Magnetization steps of spins 3/2 on a closed ladder of 3 rungs with crossed diagonals

All 6 sites have spin s = 3/2. H = Σ J Sᵢ·Sⱼ over 15 bonds:
J = 4 on 1–2, 1–3, 1–4, 2–3, 2–5, 3–6, 4–5, 4–6, 5–6
J = 1 on 1–5, 1–6, 2–4, 2–6, 3–4, 3–5
Bound the lowest energy E(S) of each total spin. With M the total Sᶻ, which M are provably the ground state's in H − hM?

Bounds on E(S) are rounded outwards (lower ones down, upper ones up). Gaps, steps and percentages come from the printed numbers.

The polarized state has E(9) = 9×9 + 6×2.25 = 94.5. A magnon Σ uᵢS⁻ᵢ lowers this by ε if εuᵢ = Σⱼ J sⱼ(uᵢ − uⱼ). Here Σⱼ J sⱼ is 21 on every site, which leads to ε(ε − 18)(ε − 45/2)²(ε − 63/2)² = 0. The largest ε is 31.5 (2-fold). With each spin split into 2s spins 1/2, magnons are bosons whose hard cores and SᶻSᶻ repulsion (J > 0) only raise the energy, so E(9 − k) ≥ 94.5 − 31.5k, and ε is the saturation field. A mode with this ε has u = 1 on {1,5} and −1 on {2,4}, and 0 elsewhere.

For S = 6, split H − 22.5M into solvable pieces, whose minima add up to a lower bound. S(A) sums the spins on the sites A, and a ⊗ b → c gives the sizes of two spins and of their sum. M′ is a piece's own M:
  2 S₁·S₄ − 4M′ is least at 3/2 ⊗ 3/2 → 1: 2×(−2.75) − 4×1 = −9.5; likewise S₂·S₅ and S₃·S₆
  1.5 S(1,2,3)² − 10.5M′ is least at spin 5/2: 1.5×8.75 − 10.5×(5/2) = −13.125; likewise S(4,5,6)²
  0.5 S(1,2,4,5)² − 4M′ is least at spin 3: 0.5×12 − 4×3 = −6; likewise S(1,3,4,6)² and S(2,3,5,6)²
Bonds in several pieces get their full J: 3 + 1 = 4 on 1–2; 2 + 2×1 = 4 on 1–4 (and bonds equivalent by symmetry). The pieces' fields total 10.5 + 3×4 = 22.5 on every site. Subtract the squares' s(s+1) terms, 56.25. The sum is −3×9.5 − 2×13.125 − 3×6 − 56.25 = −129, so at M = S, E(S) ≥ −129 + 22.5S.

A moment bound minimizes ⟨H⟩ requiring only ⟨O†O⟩ ≥ 0 for spin polynomials O of a given degree (at degree 3, scalars and vectors on connected sites), and that S² acts as S(S+1) in the moments used. From degree 2 it also uses two facts about a sector's lowest state: ⟨[H, Sᵢ·Sⱼ×Sₖ]⟩ = 0, and ⟨[O, [H, O]]⟩ ≥ 0 for O = Σ c Sᵢ·Sⱼ. At S = 6 the sizes are 3 (<0.1 s), 20 (<0.1 s) and 94 (0.5 s) moments. Certified bounds on E(S), with the pieces retuned for each S:
S | multiplets | magnons ≥ | pieces ≥ | degree 1 ≥ | degree 2 ≥ | degree 3 ≥ | trial ≤
8 | 5 | 63.00 | 63.00 | 47.24 | 62.31 | 62.99 | 63.00
7 | 15 | 31.50 | 32.50 | 19.24 | 33.69 | 34.72 | 34.92
6 | 35 | 0.00 | 6.00 | −5.26 | 8.66 | 9.94 | 10.13
5 | 64 | −31.50 | −16.50 | −26.26 | −12.80 | −11.36 | −10.99
4 | 96 | −63.00 | −35.00 | −43.76 | −30.71 | −29.19 | −28.78
3 | 120 | −94.50 | −52.50 | −57.76 | −45.05 | −43.55 | −43.20
2 | 120 | −126.00 | −63.00 | −68.26 | −55.82 | −54.44 | −54.03
1 | 90 | −157.50 | −72.50 | −75.26 | −62.99 | −61.80 | −61.51
0 | 34 | −189.00 | −76.50 | −78.76 | −66.63 | −65.57 | −65.56

Relative to the spectrum's width, about 94.5 + 65.56 = 160.06, the worst gaps to the trial energies are 77% for magnons (at S = 0), 6.9% for pieces (at S = 1), 9.8% for degree 1 (at S = 8), 1.2% for degree 2 (at S = 4) and 0.26% for degree 3 (at S = 2).

M = S is lowest wherever its trial energy − hS is below the lower bound − hS′ of every other spin S′. That proves these steps below saturation:
  M = 0 between h = 0 and −61.8 + 65.56 = 3.76
  M = 1 between h = −61.51 + 65.57 = 4.06 and −54.44 + 61.51 = 7.07
  M = 2 between h = −54.03 + 61.8 = 7.77 and −43.55 + 54.03 = 10.48
  M = 3 between h = −43.2 + 54.44 = 11.24 and −29.19 + 43.2 = 14.01
  M = 4 between h = −28.78 + 43.55 = 14.77 and −11.36 + 28.78 = 17.42
  M = 5 between h = −10.99 + 29.19 = 18.2 and 9.94 + 10.99 = 20.93
  M = 6 between h = 10.13 + 11.36 = 21.49 and 34.72 − 10.13 = 24.59
  M = 7 between h = 34.92 − 9.94 = 24.98 and 63 − 34.92 = 28.08
  M = 8 between h = 63 − 34.72 = 28.28 and 94.5 − 63 = 31.5
The widest of these, at M = 0, spans 12% of the saturation field.